Closed-walk bounds for the Γ-matrix Kitaev model on the square-hexagon-dodecagon lattice with the diameters of its hexagons, K = (1, 1, 1, 1)

Spins 3/2, each with five anticommuting Hermitian matrices Γ that square to 1, sit on the infinite square-hexagon-dodecagon lattice with the diameters of its hexagons. Its 2D cell has twelve sites (A1 to A12), and A8(0,1) is A8 shifted by (0,1) cells. Each cell's 24 bonds form four symmetry classes:
class 1, K₁ = 1: A1–A12, A2–A7, A3–A11, A4–A5, A6–A10, A8–A9 (making dimers)
class 2, K₂ = 1: A1–A8(0,1), A2–A4, A3–A6(1,0), A5–A7, A9–A12(0,−1), A10–A11(−1,0) (making dimers)
class 3, K₃ = 1: A1–A2, A3–A7, A4–A10, A5–A9, A6–A8, A11–A12 (making dimers)
class 4, K₄ = 1: A1–A3, A2–A11, A4–A8, A5–A6, A7–A12, A9–A10 (diameters, making dimers)
A site uses a different Γ for each of its bonds in H = Σ K ΓᵢΓⱼ. Bound the ground-state energy per site, e, without assuming a flux sector.

Bounds are rounded outwards (lower ones down, upper ones up), and any percentage after “over” down. Gaps come from the printed bounds.

Kitaev's mapping turns H into free Majorana fermions with conserved bond signs uᵢⱼ = −uⱼᵢ = ±1. For the best signs, e = −⟨|ε|⟩/2, averaged over the eigenvalues ε of Mᵢⱼ = iKuᵢⱼ. Row sums show |ε| ≤ 4. The moments μₙ = ⟨εⁿ⟩ count closed walks, and odd loops cancel against their reverses. Let w₁, w₂, w₃, w₄ be the mean product of iu around these loops, from −1 (π flux) to 1:
w₁: A1–A2–A11–A3, six squares a cell
w₂: A1–A2–A11–A12, six squares a cell
w₃: A1–A3–A11–A12, six squares a cell
w₄: A2–A4–A5–A7, three squares a cell
With ΣK² = 4 at A1,
  μ₂ = 4
  μ₄ = 28 + 4w₁ + 4w₂ + 4w₃ + 2w₄
  μ₆ = 232 + 72w₁ + 72w₂ + 72w₃ + 36w₄ + 36v
where −1 ≤ v ≤ 1 averages the 36 further loops a cell that 6 steps can trace.

Cauchy–Schwarz gives e ≥ −√μ₂/2 ≥ −1.0000. An even polynomial that touches t = |ε| from above at 3/2 and 5/2 uses more:
  17775 + 15244t² − 1328t⁴ + 64t⁶ − 30720t = (2t − 3)²(2t − 5)²(79 + 32t + 4t²) ≥ 0.
Averaging gives 30720⟨|ε|⟩ ≤ 56415 − 704w₁ − 704w₂ − 704w₃ − 352w₄ + 2304v, which is at most 61183, at w₁ = −1, w₂ = −1, w₃ = −1, w₄ = −1 and v = 1. So e ≥ −61183/61440 > −0.9959.

For a trial sector, take u = 1 along each bond as listed, but −1 on A3–A7 and A4–A8, repeated in every cell. Then w₁ = 1, w₂ = −1, w₃ = −1 and w₄ = −1, and this sector has μ₄ = 22 and μ₆ = 140. Hölder's inequality gives e ≤ −√(μ₂³/μ₄)/2 ≤ −0.8528, and polynomials under |ε| of degree 8, 12 and 60 give −0.9270, −0.9435 and −0.9474. An uncertified band sum is −0.9475.

Any even polynomial above |ε| on [0, 4] bounds e from below once every loop is given its worst flux. A linear program picks one of each degree, and Sturm's theorem checks it. An entry keeps the bound of an earlier polynomial, of the same or a lower degree, where that is higher. The last two columns describe the uncertified optimum, and like the gap they use the loop relations.
degree | loop types | e ≥ | with loop relations | relative gap to −0.9474 | touches at t | w₁, w₂, w₃, w₄
2 | 0 | −1.0000 | −1.0000 | 5.6% | 2.0 | –
4 | 4 | −1.0000 | −0.9780 | 3.2% | 1.9, 4.0 | −1, 1, −1, −1
6 | 11 | −0.9840 | −0.9514 | 0.42% | 1.4, 2.6 | 1, −1, −1, −1
8 | 24 | −0.9840 | −0.9501 | 0.28% | 1.3, 2.6, 4.0 | −1, 1, −1, −1
10 | 73 | −0.9840 | −0.9479 | 0.053% | 1.2, 2.3, 2.8 | −0.01, −0.01, −0.99, −0.99
12 | 227 | −0.9840 | −0.9477 | 0.032% | 1.2, 2.1, 2.7, 4.0 | 1, −1, −1, −1
Loops of types 1 and 2 merge into one of type 3, whose sign is their product. That relation requires −w₁ − w₂ − w₃ ≤ 1. Without the relations, the optimum at degree 4 has w₁ = −1, w₂ = −1 and w₃ = −1, which makes the left side 3.

The best lower bound is the table's entry for degree 12 with loop relations, from a separate polynomial that isn't printed. So −0.9477 ≤ e ≤ −0.9474. At degree 12 with the loop relations, w₃ ≥ −0.89 would force e ≥ −0.9473, so over 94% of those squares have π flux. Only w₁, w₂ and w₃ were tested in this way.